Heat-bath dynamics of the paths of a 3-state Markov chain

A doubly infinite sequence of the letters a, b, c is a stationary Markov chain, whose transition matrix is [[3,2,1], [1,2,3], [1,4,1]]/6. At rate 1 each site is redrawn given all the others. Bound the generator's gap Δ in equilibrium.

All bounds are rounded outwards (lower ones down, upper ones up). The percentage width comes from the printed bounds, as does the percentage after “at least”, which is rounded down.

Minus the generator is H = Σhᵢ, with projectors hᵢ = 1 − (conditional average over site i). In each context, with a dot for that site, the odds of a:b:c are
9:2:1 in a·a
3:2:2 in a·b
3:6:1 in a·c
3:2:3 in b·a
1:2:6 in b·b
1:6:3 in b·c
3:4:1 in c·a
1:4:2 in c·b
1:12:1 in c·c

Path coupling gives Δ ≥ κ if a one-site difference between two copies always heals faster, by κ, than it spreads. The difference heals at rate 1, and spreads at the total variation by which it shifts a neighbour's law. When the site beyond is a, b, c, that is:
difference | left | right | worst total
a/b | 9/28, 7/24, 13/56 | 3/8, 8/21, 1/5 | 59/84
a/c | 9/20, 7/20, 5/14 | 3/8, 2/7, 9/35 | 33/40
b/c | 11/35, 17/45, 2/7 | 1/4, 8/21, 9/35 | 239/315
So κ = 1 − 33/40 = 7/40.

On 2 free sites (in parentheses) between fixed ones, the slowest blocks of H are
a(aa,ab,ac,ba,bb,bc,ca,cb,cc)a: [[420,−140,−70,−140,0,0,−70,0,0], [−630,1180,−70,0,−240,0,0,−240,0], [−630,−140,1358,0,0,−504,0,0,−84], [−630,0,0,1225,−210,−315,−70,0,0], [0,−360,0,−315,1230,−315,0,−240,0], [0,0,−252,−315,−210,861,0,0,−84], [−630,0,0,−140,0,0,1295,−420,−105], [0,−360,0,0,−240,0,−315,1020,−105], [0,0,−252,0,0,−504,−315,−420,1491]]/840, characteristic polynomial x(x − 2)⁴(1120x⁴ − 4480x³ + 6491x² − 4022x + 900), eigenvalues 0, 0.611, 0.770, 1.23, 1.39, …
a(aa,ab,ac,ba,bb,bc,ca,cb,cc)b: [[1035,−360,−360,−210,0,0,−105,0,0], [−540,1620,−360,0,−360,0,0,−360,0], [−540,−360,1782,0,0,−756,0,0,−126], [−945,0,0,2170,−280,−840,−105,0,0], [0,−540,0,−140,1880,−840,0,−360,0], [0,0,−378,−140,−280,924,0,0,−126], [−945,0,0,−210,0,0,2235,−720,−360], [0,−540,0,0,−360,0,−180,1440,−360], [0,0,−378,0,0,−756,−180,−720,2034]]/1260, eigenvalues 0, 0.606, 0.755, 1.25, 1.39, …

A short certificate, checked exactly, is M = {h₁,h₂} + ΣᵢΣ_P aᵢ(P) Pᵢ ≥ 0, where h = ΣP, with one projector P for each context:
context | a₁, a₂ | 1 − Σa
a·a, a·b, c·a, c·c | 0.4, 0.31 | 0.29
a·c | 0.55, 0.16 | 0.29
b·a, c·b | 0.25, 0.46 | 0.29
b·b | 0.32, 0.39 | 0.29
b·c | 0.43, 0.28 | 0.29
The anticommutators have total weight 1 at distance 1, as in H², and farther terms commute and have products ≥ 0. So the translates of M add up to at most H² − 0.29H, and Δ ≥ 0.29.

The transfer matrix on a, b, c is [[3,2,1], [1,2,3], [1,4,1]]/6. From (3x + 1)(3x − 1)(x − 1) = 0 its top eigenvalue is 1, with left vector (4, 7, 5) and right (1, 1, 1). So P(aa) = 1/8, P(ab) = 1/12, P(ac) = 1/24, P(ba) = 7/96, P(bb) = 7/48, P(bc) = 7/32, P(ca) = 5/96, P(cb) = 5/24, P(cc) = 5/96.

Upper bounds. A test function Σₓe^(ikx)uₓ gives Δ ≤ f/S, its Dirichlet form over its variance, per site. Below, [w] is 1 where the string w occurs and 0 elsewhere. For u = [b] − [c] at k = π, f sums probability × rate × |change|² over one direction of each move that contributes: a(b→a)a 1/72 × 3/4 × 1; a(b→a)b 1/36 × 3/7 × 1; a(b→a)c 1/24 × 3/10 × 1; a(c→a)a 1/144 × 3/4 × 1; a(c→a)b 1/36 × 3/7 × 1; a(c→a)c 1/144 × 3/10 × 1; a(c→b)a 1/144 × 1/6 × 4; a(c→b)b 1/36 × 2/7 × 4; a(c→b)c 1/144 × 3/5 × 4; b(b→a)a 7/288 × 3/8 × 1; b(b→a)b 7/144 × 1/9 × 1; b(b→a)c 7/96 × 1/10 × 1; b(c→a)a 7/192 × 3/8 × 1; b(c→a)b 7/48 × 1/9 × 1; b(c→a)c 7/192 × 1/10 × 1; b(c→b)a 7/192 × 1/4 × 4; b(c→b)b 7/48 × 2/9 × 4; b(c→b)c 7/192 × 3/5 × 4; c(b→a)a 5/144 × 3/8 × 1; c(b→a)b 5/72 × 1/7 × 1; c(b→a)c 5/48 × 1/14 × 1; c(c→a)a 5/576 × 3/8 × 1; c(c→a)b 5/144 × 1/7 × 1; c(c→a)c 5/576 × 1/14 × 1; c(c→b)a 5/576 × 1/2 × 4; c(c→b)b 5/144 × 4/7 × 4; c(c→b)c 5/576 × 6/7 × 4. S is the Fourier sum of the covariances at all distances. The best few distinct bounds from each length of string, with k the best multiple of π/2 or π/3 for each u:
u | mean | covariance at distance 0, 1, … | k | S | f | Δ ≤
[a] | 1/4 | 3/16, 1/16, 1/48 | 0 | 3/8 | 0.1486 | 0.397
[b] | 7/16 | 63/256, −35/768, 7/256 | π | 105/256 | 0.1953 | 0.477
[c] | 5/16 | 55/256, −35/768, 55/2304 | π | 95/256 | 0.1698 | 0.458
[b] − [c] | 1/8 | 47/64, −47/192, 47/576 | π | 47/32 | 0.582 | 0.397
[aa] | 1/8 | 7/64, 3/64, 1/64 | 0 | 1/4 | 627/4480 | 0.560
[bc] | 7/32 | 175/1024, −49/1024, 77/3072 | π | 343/1024 | 0.2014 | 0.602
[bcb] | 7/48 | 287/2304, −49/2304, 7/256 | π | 553/2304 | 0.1464 | 0.610
[cbc] | 5/48 | 215/2304, −25/2304, 55/2304 | π | 415/2304 | 0.1308 | 0.727
Optimizing u on 2, 3, 4, 5 sites (6, 18, 54, 162 parameters, 0.1 s) gives Δ ≤ 0.3950, 0.3929, 0.3925, 0.3925 at k = 0.

Lower bounds. Let εₘ be the least nonzero level of m consecutive terms with the worst fixed boundary. Terms more than 1 apart commute, so their products are ≥ 0, and ‖h‖ ≤ 1. Squaring the block and adding its translates, as Knabe did, then gives Δ ≥ (mεₘ − 1)/(m − 1). Gosset and Mozgunov's weights j(m + 1 − j) on the terms give (35/32)(ε₅ − 1/7) at m = 5. More flexibly, a semidefinite program makes Σᵢⱼhᵢhⱼ/(m − |i − j|) − γΣhᵢ/m + Y⊗1 − 1⊗Y ≥ 0 on the block, where Y acts on the excited states of m − 1 terms, within each class of strings that they connect. Over all translates Y cancels and only distant products are missing, so H² ≥ γH and Δ ≥ γ.
m | largest matrix | εₘ ≥ | that boundary | Knabe | Gosset–Mozgunov | unknowns in Y | γ | seconds
2 | 9 | 0.6059 | a…b | 0.2118 | 0.2118 | 27 | 0.345 | 0.04
3 | 27 | 0.4982 | a…a | 0.2473 | 0.275 | 324 | 0.379 | 0.1
4 | 81 | 0.4521 | a…a | 0.269 | 0.300 | 3159 | 0.3888 | 7
5 | 243 | 0.4308 | a…a | 0.2885 | 0.314 | – | not run | 0.3

What mattered at m = 3. Each version of that inequality is limited by a worst block state (uncertified), whose products at distance 0, 1, … add up to about the best γ, in units of its energy. With Y = 0 it has 27, 50, 23% of its energy on successive terms, whereas Y forces equal shares.
version | % of its energy in the leading contexts | products by distance | γ
Y = 0 | a·a: 36, b·a: 18, a·b: 18, a·c: 11, the rest: 17 | 1.000, −0.753, 0.003 | 0.249
no products beyond distance 1 | a·a: 23, b·a: 17, a·b: 16, c·a: 11, the rest: 33 | 1.000, −0.650 | 0.350
full | b·a: 17, a·b: 16, a·a: 16, b·b: 12, the rest: 39 | 1.000, −0.628, 0.008 | 0.379

So 0.3888 ≤ Δ ≤ 0.3925, a width of 0.94% of the upper bound. The level ε₅ exceeds Δ by at least 9.7%.